Temple's bound for H₇⁶⁺ as a piece of the body-centred cubic lattice

Nuclei 1–7, each of charge 1, are fixed at (0,0,1), (1,1,0), (1,1,2), (2,0,1), (3,1,0), (3,1,2) and (4,2,1), in units of 4/√3. An electron in ℝ³, at distances r₁, …, r₇ from them, has H = −½Δ − 1/r₁ − … − 1/r₇ in atomic units. We enclose its ground energy E from a trial function's mean ⟨H⟩ and variance σ².

Bounds are rounded outwards (lower ones down, upper ones up), and gaps come from the printed numbers. Each basis's ⟨H⟩ and Eckart's numerator are rounded up, and ρ and Eckart's denominator down.

The point group Cs makes the sites within {2,3} and {5,6} equivalent. The distances, which the sums use unrounded, are
site | to 1 | to 2 | to 3 | to 4 | to 5 | to 6 | to 7 | others' charge/distance, summed | ⟨H⟩ in its 1s orbital
1 | 0 | 4 | 4 | 4.62 | 7.66 | 7.66 | 10.3 | 1.07 | −1.57
2 | 4 | 0 | 4.62 | 4 | 4.62 | 6.53 | 7.66 | 1.22 | −1.72
4 | 4.62 | 4 | 4 | 0 | 4 | 4 | 6.53 | 1.37 | −1.87
5 | 7.66 | 4.62 | 6.53 | 4 | 0 | 4.62 | 4 | 1.22 | −1.72
7 | 10.3 | 7.66 | 7.66 | 6.53 | 4 | 4 | 0 | 1.01 | −1.51

The ground state has no node, so the group leaves it unchanged, and all trial functions below are invariant too. If ρ is at most the next level of that symmetry, then ⟨(H−E)(H−ρ)⟩ ≥ 0, so E ≥ ⟨H⟩ − σ²/(ρ − ⟨H⟩) once ⟨H⟩ < ρ. Birman–Schwinger with N Sturmian shells on each of the 7 sites and a bounded tail certifies these floors under the first three such levels:
N | lowest | second | third | time
2 | −4.51 | −4.51 | −4.50 | 60 ms
4 | −2.45 | −2.44 | −2.43 | 60 ms
6 | −2.04 | −1.93 | −1.90 | 0.2 s
8 | −1.98 | −1.82 | −1.78 | 0.9 s
10 | −1.959 | −1.792 | −1.747 | 3.3 s
So take ρ = −1.8.

As a first trial function u, add up
e^(−0.6r₁²);
2e^(−0.6rᵢ²) for i = 2,3;
2e^(−0.08r₄²) + 10e^(−0.6r₄²);
2e^(−0.6rᵢ²) for i = 5,6.
With T = −½Δ and V = T − H, normalized u has ⟨T⟩ = 0.4156, ⟨V⟩ = 2.2616, ‖Tu‖² = 0.525, 2⟨Tu,Vu⟩ = 2.535 and ⟨V²⟩ = 5.779. So ⟨H⟩ is in [−1.8460, −1.8459] and σ² = ‖Hu‖² − ⟨H⟩² ≈ 0.525 − 2.535 + 5.779 − 3.408, from unrounded integrals, is at most 0.362, which gives E ≥ −1.8460 − 0.362/0.0459 ≥ −9.74.

Now give each site Gaussians with exponents 0.015×2.5ʲ, j = 0–31 for s, 1–10 for p, 1–6 for d and 2–4 for f, and keep their combinations of that symmetry; the interval integrals take 50 s. Temple uses the Ritz vector, and Lehmann's bound is Temple's maximized over the basis, which grows in j or in angular momentum, whichever gives the smaller σ². The split is the percentage of σ² within 0.15 of a site, from 0.15 to 1.5, and beyond 1.5 (uncertified).
basis | size | ⟨H⟩ | σ² ≤ | split | Temple | Lehmann | its gap/(−E)
s, j≤3 | 20 | −1.850 | 0.227 | 33/49/18 | −6.39 | −6.18 | 222%
sp, j≤3 | 56 | −1.898 | 0.174 | 39/52/9 | −3.68 | −3.42 | 78%
sp, j≤6 | 107 | −1.942 | 0.162 | 86/13/1 | −3.09 | −2.76 | 42%
sp, j≤10 | 175 | −1.944 | 0.0367 | 93/2/5 | −2.20 | −2.17 | 12%
sp, j≤15 | 200 | −1.9449 | 0.00601 | 60/9/31 | −1.987 | −1.984 | 2.0%
sp, j≤20 | 225 | −1.9449 | 0.00290 | 17/18/65 | −1.965 | −1.962 | 0.88%
spd, j≤20 | 339 | −1.94648 | 0.000499 | 74/6/20 | −1.9499 | −1.9497 | 0.17%
spd, j≤25 | 364 | −1.94648 | 0.000171 | 25/18/57 | −1.9477 | −1.9475 | 0.052%
spdf, j≤25 | 442 | −1.946521 | 5.63×10⁻⁵ | 67/8/25 | −1.94691 | −1.94688 | 0.018%
spdf, j≤31 | 472 | −1.946521 | 2.25×10⁻⁵ | 15/22/63 | −1.94668 | −1.94666 | 0.0071%
In the last row Temple's bound is 2.25×10⁻⁵/0.147 ≈ 0.00015 under ⟨H⟩, and beats the Sturmian floor −1.959.

Raising the top exponent from 143 to 13970 divides σ² by 6.1 and lifts Temple's bound by 0.21, while the unrounded ⟨H⟩ moves by 1×10⁻⁵. A missing cusp costs variance in proportion to (charge × ψ)² at the site. The best ψ has |ψ| = 0.047 at {1}, |ψ| = 0.13 at {2,3}, |ψ| = 0.41 at {4}, |ψ| = 0.11 at {5,6} and |ψ| = 0.017 at {7}, which, counting every site, predicts shares of 1%, 15%, 73%, 11% and <1% (rounded to total 100%); within 0.15 of the sites, the row sp, j≤10 has 1%, 14%, 74%, 11% and <1% (rounded to total 100%).

Leaving out some of the 472 functions moves the two unrounded bounds as follows:
left out | ⟨H⟩ rises by | Lehmann falls by
j>10 | 9.0×10⁻⁶ | 0.19
exponents up to 0.0375 | 4.8×10⁻⁷ | 8.7×10⁻⁶
p | 0.0024 | 0.037
d | 0.00075 | 0.0071
f | 3.8×10⁻⁵ | 0.00061
those on {1} | 0.00056 | 0.0021
those on {2,3} | 0.0090 | 0.012
those on {4} | 0.040 | 0.15
those on {5,6} | 0.0065 | 0.0073
those on {7} | 9.2×10⁻⁵ | 0.00040

The second level's floor from N = 4, −2.44, is under E itself and can't serve as ρ. With ρ = −1.93 from N = 6, Temple's last gap would be 0.0014 in place of 0.00015. Lehmann's method with two levels under ρ = −1.75 gives E ≥ −1.94662. Its floor for the second level of this symmetry, with the second Ritz value, puts that level in [−1.7730, −1.7718], which is [0.1735, 0.1749] above E. By Eckart's inequality, at most (⟨H⟩ − E)/(ρ − E) ≤ 9.9×10⁻⁵/0.146 ≤ 0.00068 of the last Ritz vector's squared norm lies outside the true state. Altogether −1.94662 ≤ E ≤ −1.946521.